Ground-state bootstrap of a loop of three Josephson junctions

Superconducting islands 1 and 2 and the ground, 0, are joined by the junctions 1–0 (area 0.5), 1–2 (flux phase π) and 2–0 (area 0.5). A junction of the default area, 1, has capacitance C and Josephson energy 6, in units of e²/2C. A further capacitance C joins 1–0. H = 4nᵀc⁻¹n + V, where c is the capacitance matrix in units of C, nⱼ = −i ∂/∂φⱼ counts Cooper pairs, with no cut-off, and
  V = −3 cos φ₁ − 3 cos φ₂ + 6 cos(φ₁ − φ₂).
Bound the ground energy E₀ on both sides.

Bounds, including derived ones, are rounded outwards (lower ones down, upper ones up). Gaps and growth factors come from the printed numbers.

Here c = [2.5, −1; −1, 1.5], so the charging energy is (24n₁² + 32n₁n₂ + 40n₂²)/11. The ground state is invariant under (φ₁, φ₂) → (−φ₁, −φ₂). For an angle θ, write i[H, θ] = 2κm with [θ, m] = i, and V′ = i[m, V]. The stationarity of m sin tθ is the recursion 2κt⟨m cos tθ m⟩ = ⟨V′ sin tθ⟩ − ½κt³⟨cos tθ⟩. For instance, at t = 1:
  θ = φ₁: κ = 24/11, m = (3n₁ + 2n₂)/3, V′ = 3 sin φ₁ + 2 sin φ₂ − 2 sin(φ₁ − φ₂)
    ⟨m cos θ m⟩ = (33 − 24⟨cos φ₁⟩ − 22⟨cos φ₂⟩ − 33⟨cos 2φ₁⟩ − 22⟨cos(φ₁ + φ₂)⟩ + 22⟨cos(φ₁ − φ₂)⟩ + 22⟨cos(2φ₁ − φ₂)⟩)/96
  θ = φ₁ − φ₂: κ = 32/11, m = 0.25n₁ − 0.75n₂, V′ = 0.75 sin φ₁ − 2.25 sin φ₂ − 6 sin(φ₁ − φ₂)
    ⟨m cos θ m⟩ = (−264 + 99⟨cos φ₁⟩ + 33⟨cos φ₂⟩ − 128⟨cos(φ₁ − φ₂)⟩ − 33⟨cos(2φ₁ − φ₂)⟩ − 99⟨cos(φ₁ − 2φ₂)⟩ + 264⟨cos(2φ₁ − 2φ₂)⟩)/512
  θ = φ₂: κ = 40/11, m = 0.4n₁ + n₂, V′ = 1.2 sin φ₁ + 3 sin φ₂ + 3.6 sin(φ₁ − φ₂)
    ⟨m cos θ m⟩ = (165 − 198⟨cos φ₁⟩ − 200⟨cos φ₂⟩ − 66⟨cos(φ₁ + φ₂)⟩ + 66⟨cos(φ₁ − φ₂)⟩ − 165⟨cos 2φ₂⟩ + 198⟨cos(φ₁ − 2φ₂)⟩)/800

For a real periodic F, H is the local energy ε = (H exp F)/exp F plus a positive form in the operators ∂ⱼ − ∂ⱼF. Take
  F = 0.46 cos φ₁ + 0.38 cos φ₂ − 0.88 cos(φ₁ − φ₂)
  ∂₁F = −0.46 sin φ₁ + 0.88 sin(φ₁ − φ₂)
  ∂₂F = −0.38 sin φ₂ − 0.88 sin(φ₁ − φ₂)
  ε = (−11136 − 8709 cos φ₁ − 9101 cos φ₂ + 1587 cos 2φ₁ + 1748 cos(φ₁ + φ₂) + 21902 cos(φ₁ − φ₂) + 1805 cos 2φ₂ − 2024 cos(2φ₁ − φ₂) − 5016 cos(φ₁ − 2φ₂) + 7744 cos(2φ₁ − 2φ₂))/6875
A sum of squares proves ε ≥ −4.09, so E₀ ≥ −4.09.

At level L, an operator O combines products of up to L of V's exponentials, and of up to L − 1 with one nⱼ. Every state has ⟨O†O⟩ ≥ 0, and the ground state is stationary and has ⟨O†[H, O]⟩ ≥ 0 too. The least and greatest ⟨H⟩ that they allow bound E₀, by exactly checked semidefinite duals. The gap is from the lower bound to the best trial energy, relative to the zero-point energy, E₀ − min V ≈ 3.14.

L | operators | lower, from ⟨O†O⟩ alone | lower | upper | gap | seconds
1 | 9 | −4.18 | −3.95 | none | 0.11 | 0.05
2 | 33 | −3.648 | −3.6140 | −2.37 | 0.0014 | 0.3
3 | 75 | −3.6162 | −3.609742 | −2.98 | 4.8×10⁻⁶ | 3

Trial states give E₀ ≤ −1.77 (a product state) and E₀ ≤ −3.609727 (all |nⱼ| ≤ 15). The bootstrap's upper bound can't pass about −3.25, the ground energy with n shifted by (0, 0.5), whose commutators are the same. With constraints left out at level 2:

restriction | lower | distance from the best trial energy grows by
no exponential multiplies an nⱼ | −3.686 | ×18
only multiples of one term's angle | −3.6196 | ×2.3
⟨O†[H, O]⟩ ≥ 0 only at level 1, stationarity kept | −3.645 | ×8.3
no new operator uses φ₁ | −3.636 | ×6.1
no new operator uses φ₂ | −3.631 | ×5.0

The constraints bound other means too. The last two columns are uncertified.

mean of | certified at level 2, with ⟨H⟩ ≤ the trial energy | an optimum of ⟨O†O⟩ ≥ 0 at level 1 | product state
cos φ₁ | [0.216, 0.270] | 0.31 | 0.43
cos(φ₁ − φ₂) | [−0.700, −0.676] | −0.67 | −0.34
cos φ₂ | [−0.013, 0.028] | 0.094 | 0.070
n₁² | [0.439, 0.477] | 0.35 | 0.43
n₁n₂ | [−0.404, −0.370] | −0.28 | 0 within 10⁻⁴
n₂² | [0.368, 0.400] | 0.30 | 0.24

O = −sin φ₁ + 0.3 sin φ₂ − 0.3 sin(φ₁ − φ₂) has zero mean, ⟨O[H, O]⟩ ≤ 1.673 and ⟨O²⟩ ≥ 0.908, so E₁ − E₀ ≤ 1.843 (diagonalization gives 1.676). With a flux phase of 0 on junction 1–2 instead, level 2 and a trial state put E₀ in [−6.596, −6.584], lower by at least 2.97. With a flux phase of π/2 on junction 1–2 instead, level 2 and a trial state put E₀ in [−5.5611, −5.5525], lower by at least 1.94. The harmonic approximation min V + ½Σω, with min V ≈ −6.75 and ω ≈ 2.42, 5.78, gives −2.65, which is provably too high.